Closed-walk bounds for the Γ-matrix Kitaev model on the stacked triangular kagome lattice, K = (1, 3, 2, 3)

Eight-level systems, each with seven anticommuting Hermitian matrices Γ that square to 1, sit on the infinite stacked triangular kagome lattice (identical layers directly above each other). Its 3D cell has nine sites (A1 to A3, B1 to B6), and B5(0,−1,0) is B5 shifted by (0,−1,0) cells. Each cell's 27 bonds form four symmetry classes:
class 1, K₁ = 1: A1–B1, A1–B3, A1–B5(0,−1,0), A1–B6(0,−1,0), A2–B1, A2–B2, A2–B4, A2–B5, A3–B2, A3–B3, A3–B4(−1,0,0), A3–B6(−1,0,0) (in a layer, making sheets)
class 2, K₂ = 3: B1–B2, B1–B3, B2–B3, B4–B5, B4–B6, B5–B6 (in a layer, making triangles)
class 3, K₃ = 2: A1–A1(0,0,1), A2–A2(0,0,1), A3–A3(0,0,1) (between layers, making chains)
class 4, K₄ = 3: B1–B1(0,0,1), B2–B2(0,0,1), B3–B3(0,0,1), B4–B4(0,0,1), B5–B5(0,0,1), B6–B6(0,0,1) (between layers, making chains)
A site uses a different Γ for each of its bonds in H = Σ K ΓᵢΓⱼ. Bound the ground-state energy per site, e, without assuming a flux sector.

Bounds are rounded outwards (lower ones down, upper ones up), and any percentage after “over” down. Gaps come from the printed bounds.

Kitaev's mapping turns H into free Majorana fermions with conserved bond signs uᵢⱼ = −uⱼᵢ = ±1. For the best signs, e = −⟨|ε|⟩/2, averaged over the eigenvalues ε of Mᵢⱼ = iKuᵢⱼ. Row sums show |ε| ≤ 14. The moments μₙ = ⟨εⁿ⟩ count closed walks, and odd loops cancel against their reverses. Let w₁, w₂, w₃ be the mean product of iu around these loops, from −1 (π flux) to 1:
w₁: B1–B2–B2(0,0,1)–B1(0,0,1), six squares a cell
w₂: A1–B1–B1(0,0,1)–A1(0,0,1), twelve squares a cell
w₃: A1–B1–B2–B3, six squares a cell
With ΣK² = 12 at A1 and 38 at B1,
  μ₂ = 88/3
  μ₄ = 1792 + 432w₁ + 64w₂ + 48w₃
  μ₆ = 406912/3 + 75168w₁ + 8160w₂ + 6984w₃ + (62096/3)v
where −1 ≤ v ≤ 1 averages the 146 further loops a cell that 6 steps can trace.

Cauchy–Schwarz gives e ≥ −√μ₂/2 ≥ −2.7081. An even polynomial that touches t = |ε| from above at 4 and 8 uses more:
  180224 + 19200t² − 192t⁴ + t⁶ − 110592t = (t − 4)²(t − 8)²(176 + 24t + t²) ≥ 0.
Averaging gives 110592⟨|ε|⟩ ≤ 1604992/3 − 7776w₁ − 4128w₂ − 2232w₃ + (62096/3)v, which is at most 569832, at w₁ = −1, w₂ = −1, w₃ = −1 and v = 1. So e ≥ −23743/9216 > −2.5763.

For a trial sector, take u = 1 along each bond as listed, but −1 on B1–B3, B4–B6, A2–A2(0,0,1), A3–A3(0,0,1), B1–B1(0,0,1), B3–B3(0,0,1), B5–B5(0,0,1), A1(0,0,1)–B6(0,−1,1), A2(0,0,1)–B1(0,0,1), A2(0,0,1)–B5(0,0,1), A3(0,0,1)–B3(0,0,1), A1(0,0,1)–A1(0,0,2), B2(0,0,1)–B2(0,0,2), B4(0,0,1)–B4(0,0,2) and B6(0,0,1)–B6(0,0,2), repeated by (1,0,0), (0,1,0) and (0,0,2). Then w₁ = −1, w₂ = −1 and w₃ = −1, and this sector has μ₄ = 1248 and μ₆ = 61704. Hölder's inequality gives e ≤ −√(μ₂³/μ₄)/2 ≤ −2.2485, and polynomials under |ε| of degree 8 and 32 give −2.4318 and −2.5092. An uncertified band sum is −2.5121.

Any even polynomial above |ε| on [0, 14] bounds e from below once every loop is given its worst flux. A linear program picks one of each degree, and Sturm's theorem checks it. The last two columns describe the uncertified optimum, and like the gap they use the loop relations.
degree | loop types | e ≥ | with loop relations | relative gap to −2.5092 | touches at t | w₁, w₂, w₃
2 | 0 | −2.7081 | −2.7081 | 7.9% | 5.4 | –
4 | 3 | −2.6591 | −2.6591 | 6.0% | 5.2, 14.0 | −1, −1, −1
6 | 17 | −2.5756 | −2.5507 | 1.7% | 3.7, 7.5 | −0.94, −0.94, −0.94
8 | 97 | −2.5756 | −2.5444 | 1.4% | 3.4, 7.1, 14.0 | −1, −1, −1
The 1135 loop relations at degree 8 are among the linear inequalities that follow when two loops' signs fix that of a third.

The best lower bound is the table's entry for degree 8 with loop relations, from a separate polynomial that isn't printed. So −2.5444 ≤ e ≤ −2.5092. At degree 8 with the loop relations, w₁ ≥ −0.49 would force e ≥ −2.5084, so over 74% of those squares have π flux; and w₂ ≥ −0.04 would force e ≥ −2.5089, so over 52% of those squares have π flux; and w₃ ≥ 0.58 would force e ≥ −2.5090, so over 21% of those squares have π flux. The 0.0352 between the bounds is too wide for this energy argument to fix the sign of w₃.